One electron in FH₃¹¹⁺, with neighbouring nuclei 0.8 bohr apart

Nuclei of charges 9, 1, 1 and 1 are fixed with the last three 0.8 bohr from the first, in a plane at 120°. In atomic units and in the continuum, an electron has h = −∇²/2 − Σ Zₖ/rₖ. Bound its lowest level E.

Final and intermediate bounds are rounded outwards (lower ones down, upper ones up), with their coefficients rounded in the safe direction and distances between nuclei down. Gaps come from the printed bounds.

1. The united atom. With kinetic shares 3/4, 1/12, 1/12, 1/12, h is an average of atoms of charge 12, so E ≥ −12²/2 = −72.

2. A ball around each nucleus. For any vector field F, −∇² ≥ div F − F². Take F outward, of size Z(1 − x²) with x = r/a, in disjoint balls of radius a, and zero outside. In a ball that leaves the potential −W, with W ≤ Z²(1 − x²)²/2 + 2Zx/a + Σ Zₖ/(dₖ − ax), summed over the other nuclei at distances dₖ. That sum is convex, so it lies below its chord. The resulting quartic is convex for x ≥ 0.6, and below that x² − x⁴/2 ≥ 0.82x². Outside the balls the attraction is harmonic, so it peaks on a surface, where it's below W. Hence E ≥ −max W.
Nucleus 1, a = 0.56: the chord runs from 3/0.8 = 3.75 to 3/0.24 = 12.5, so
W ≤ 44.25 + 40.90x − 81x² + 81x⁴/2 ≤ max(44.25 + 40.90²/(4·66.42), 44.65) ≤ 50.55.
Nuclei 2, 3 and 4, a = 0.24: the chord runs from 9/0.8 + 2/1.385 ≤ 12.70 to 9/0.56 + 2/1.145 ≤ 17.82, so
W ≤ 13.2 + 13.46x − x² + x⁴/2 ≤ max(13.2 + 0.6·13.46 − 0.36·0.82, 26.16) = 26.16.
So E ≥ −50.55.

3. A trial state. Put e^(−s) at nucleus 1, with s = 9r. Its kinetic energy is (1/2)·9², and its potential is 9·v(s), with v = 1/s − (1/s + 1)e^(−2s).
Charge 9 at the centre: v = 1.
Charge 3 at distance 0.8: s = 7.2 and v ≥ 0.13888.
So E ≤ (1/2)·9² − 9·(9 + 3·0.13888) ≤ −44.24.

Result: −50.55 ≤ E ≤ −44.24. Relative to the trial state's total binding, 44.24, the gaps are 62.7% (united atom) and 14.3% (balls). The nuclei repel by 27/0.8 + 3/(0.8√3) ≥ 35.91, so the total is at least −14.64, above the −81/2 of separated nuclei.

Second case. Nuclei of charges 9, 1, 1 and 1 are fixed with the last three 1.2 bohr from the first, in a plane at 120°.

1. The united atom. As in the last case.

2. A ball around each nucleus.
Nucleus 1, a = 0.84: the chord runs from 3/1.2 = 2.5 to 3/0.36 ≤ 8.334, so
W ≤ 43 + 27.27x − 81x² + 81x⁴/2 ≤ max(43 + 27.27²/(4·66.42), 29.77) ≤ 45.80.
Nuclei 2, 3 and 4, a = 0.36: the chord runs from 9/1.2 + 2/2.078 ≤ 8.463 to 9/0.84 + 2/1.718 ≤ 11.88, so
W ≤ 8.963 + 8.973x − x² + x⁴/2 ≤ max(8.963 + 0.6·8.973 − 0.36·0.82, 17.436) ≤ 17.44.
So E ≥ −45.8.

3. A trial state. Put e^(−s) at nucleus 1, with s = 9r. Its kinetic energy is (1/2)·9², and its potential is 9·v(s), with v = 1/s − (1/s + 1)e^(−2s).
Charge 9 at the centre: v = 1.
Charge 3 at distance 1.2: s = 10.8 and v ≥ 0.092592.
So E ≤ (1/2)·9² − 9·(9 + 3·0.092592) ≤ −42.99.

Result: −45.8 ≤ E ≤ −42.99. Relative to the trial state's total binding, 42.99, the gaps are 67.5% (united atom) and 6.5% (balls). The nuclei repel by 27/1.2 + 3/(1.2√3) ≥ 23.94, so the total is at least −21.86, above the −81/2 of separated nuclei.

Third case. Nuclei of charges 9, 1, 1 and 1 are fixed with the last three 1.65 bohr from the first, in a plane at 120°.

1. The united atom. As in the last case.

2. A ball around each nucleus.
Nucleus 1, a = 1.155: the chord runs from 3/1.65 ≤ 1.819 to 3/0.495 ≤ 6.061, so
W ≤ 42.319 + 19.83x − 81x² + 81x⁴/2 ≤ max(42.319 + 19.83²/(4·66.42), 21.649) ≤ 43.80.
Nuclei 2, 3 and 4, a = 0.495: the chord runs from 9/1.65 + 2/2.857 ≤ 6.155 to 9/1.155 + 2/2.362 ≤ 8.639, so
W ≤ 6.655 + 6.525x − x² + x⁴/2 ≤ max(6.655 + 0.6·6.525 − 0.36·0.82, 12.68) = 12.68.
So E ≥ −43.8.

3. A trial state. Put e^(−s) at nucleus 1, with s = 9r. Its kinetic energy is (1/2)·9², and its potential is 9·v(s), with v = 1/s − (1/s + 1)e^(−2s).
Charge 9 at the centre: v = 1.
Charge 3 at distance 1.65: s = 14.85 and v ≥ 0.067340.
So E ≤ (1/2)·9² − 9·(9 + 3·0.067340) ≤ −42.31.

Result: −43.8 ≤ E ≤ −42.31. Relative to the trial state's total binding, 42.31, the gaps are 70.2% (united atom) and 3.5% (balls). The nuclei repel by 27/1.65 + 3/(1.65√3) ≥ 17.41, so the total is at least −26.39, above the −81/2 of separated nuclei.